Energy bounds for the spin-1 Heisenberg chain with random bonds

An infinite chain has spins Sₙ of length 1 (ħ = 1). A bond of type A adds 0.5 Sₙ·Sₙ₊₁ to H, and one of type B adds Sₙ·Sₙ₊₁. Each site adds 0.5 (Sᶻₙ)². Each bond is independently A with probability 1/2. Bound the ground-state energy per site, e.

Bounds are rounded outwards (lower ones down, upper ones up). Gaps and percentages come from the printed numbers.

Share each term equally among the windows of three spins that hold it. H is the sum of the windows' operators, so e is at least the mean of their lowest levels.

bonds | frequency | operator | lowest level
AA | 1/4 | 0.25 S₁·S₂ + 0.25 S₂·S₃ + (1/6) (Sᶻ₁)² + (1/6) (Sᶻ₂)² + (1/6) (Sᶻ₃)² | −0.5315
AB | 1/4 | 0.25 S₁·S₂ + 0.5 S₂·S₃ + (1/6) (Sᶻ₁)² + (1/6) (Sᶻ₂)² + (1/6) (Sᶻ₃)² | −0.9394
BA | 1/4 | 0.5 S₁·S₂ + 0.25 S₂·S₃ + (1/6) (Sᶻ₁)² + (1/6) (Sᶻ₂)² + (1/6) (Sᶻ₃)² | −0.9394
BB | 1/4 | 0.5 S₁·S₂ + 0.5 S₂·S₃ + (1/6) (Sᶻ₁)² + (1/6) (Sᶻ₂)² + (1/6) (Sᶻ₃)² | −1.2678

So e ≥ −0.9196.

From above, cut the chain into blocks in symmetrized ground states, so that cut bonds average to zero. For example, open blocks have ground energies −0.500 for A, −1.414 for B, −1.320 for AAA, −2.146 for AAB, −2.014 for ABA, −2.717 for ABB, −3.007 for BAB and −3.485 for BBB. Cuts chosen from left to right, each after seeing the bonds of the longest allowed block and the next bond, give e ≤ −0.526 for blocks of up to 2 spins, −0.662 for 4, −0.706 for 6 and −0.726 for 8.

In the optimized lower bounds below, each window may pass to the next any operator on their common spins, which can beat the shares printed above. A gap is the distance to −0.726, as a fraction of that bound's depth below the infinite-temperature energy of 1/3.

spins | words | equal shares | gap | optimized | gap | time
3 | 4 | −0.9196 | 18% | −0.870 | 14% | 0.2 s
4 | 8 | −0.890 | 15% | −0.845 | 11% | 1 s

Hence −0.845 ≤ e ≤ −0.726. The lower bound comes from the optimized windows of four spins in this table, by a separate certificate that is not printed. As an uncertified estimate, a matrix-product state on a typical sample of 1500 bonds has −0.774 per site, which suggests that roughly 40% of this gap is the upper bound's.